Lattice gas on a chain with the infinite-range repulsion 243(1/3)ʳ, altered at short range

Each site of an infinite chain holds at most one classical particle, and every pair at distance r costs V(r) = 243(1/3)ʳ, except that V(2) = 9. Bound the least energy per site, E₀, over all configurations of density θ = 3/11, 2/7, 3/7 or 1/2.

Bounds, including those on the terms of a sum, are rounded outwards (lower ones down, upper ones up) after allowing for numerical error, so even a round value can move by one in the last place. Gaps come from the printed bounds.

Number the particles along the chain. The distance from one to its k-th successor is an integer with mean k/θ. If a potential U is convex, Jensen's inequality says that it costs least when that distance takes only the two nearest integers. Summing over k gives Hubbard's lower bound.

Here V = 81, 9, 9, 3, 1, 1/3, … is not convex, as its second difference is −6 at r = 3. The greatest convex U below V differs from it in U(3) = 6.

Another bound treats distances below R exactly, by a linear program over the frequencies of R-site windows. The positive tail can be dropped, or kept as a convex potential by extending it linearly inwards. For R = 3 the extension is 21 and 15 at r = 1 and 2, which leaves 60 and −6 for the windows. Hubbard's bound on the convex part is then added to theirs.

At θ = 3/11, k = 1 to 3 cost at least (U(3) + 2U(4))/3 = 4, (2U(7) + U(8))/3 ≥ 0.0864 and U(11) ≥ 0.0013 per particle. Each further 3 in k adds 11 to the distances, and all those terms add at least 0.000028. The sum, times θ, gives E₀ ≥ 1.1148. The most even pattern, 10010001000 repeated, has E ≤ 1.3876. Domains that repeat 1000 on 2/11 and 101000100010001000 on 9/11 of the chain do better, with E ≤ 1.1286. So Hubbard's bound leaves a gap of 1.2% of that energy. The table gives the lower bounds from windows, with their gaps.

R | tail dropped | tail kept
3 | 0 (100%) | −0.2488 (122%)
6 | 1.0909 (3.3%) | 1.1148 (1.2%)
8 | 1.1212 (0.66%) | 1.1283 (0.027%)
10 | 1.1279 (0.062%) | 1.1283 (0.027%)

So 1.1283 ≤ E₀ ≤ 1.1286.

At θ = 2/7, k = 1 to 2 cost at least (U(3) + U(4))/2 = 4.5 and U(7) ≥ 0.1111 per particle. Each further 2 in k adds 7 to the distances, and all those terms add at least 0.0027. The sum, times θ, gives E₀ ≥ 1.3182. The most even pattern, 1001000 repeated, has E ≤ 1.7469. Repeating 10100010001000 does better, with E ≤ 1.3396. So Hubbard's bound leaves a gap of 1.6%.

R | tail dropped | tail kept
3 | 0 (100%) | 0.0325 (98%)
6 | 1.2857 (4.0%) | 1.3182 (1.6%)
8 | 1.3333 (0.47%) | 1.3394 (0.015%)
10 | 1.3386 (0.075%) | 1.3394 (0.015%)

So 1.3394 ≤ E₀ ≤ 1.3396.

At θ = 3/7, k = 1 to 3 cost at least (2U(2) + U(3))/3 = 8, (U(4) + 2U(5))/3 ≥ 1.6666 and U(7) ≥ 0.1111 per particle. Each further 3 in k adds 7 to the distances, and all those terms add at least 0.0104. The sum, times θ, gives E₀ ≥ 4.1949. The most even pattern, 1010100 repeated, has E ≤ 4.6236. Repeating 10101010101000 does better, with E ≤ 4.4197. So Hubbard's bound leaves a gap of 5.1%.

R | tail dropped | tail kept
3 | 2.5714 (42%) | 3.7663 (15%)
6 | 4.2857 (3.0%) | 4.3854 (0.78%)
8 | 4.4047 (0.34%) | 4.4171 (0.059%)
10 | 4.4179 (0.041%) | 4.4195 (0.0045%)

So 4.4195 ≤ E₀ ≤ 4.4197.

At θ = 1/2, k = 1 costs at least U(2) = 9 per particle. Each further step in k adds 2 to the distances, and all those terms add at least 3.3749. The sum, times θ, gives E₀ ≥ 6.1874. Particles at ⌊k/θ⌋ repeat 10 and have just these distances, at all of which U = V, so they are a ground state, and the same series, rounded up, gives E₀ ≤ 6.1876.

The linear programs took 0.5 s.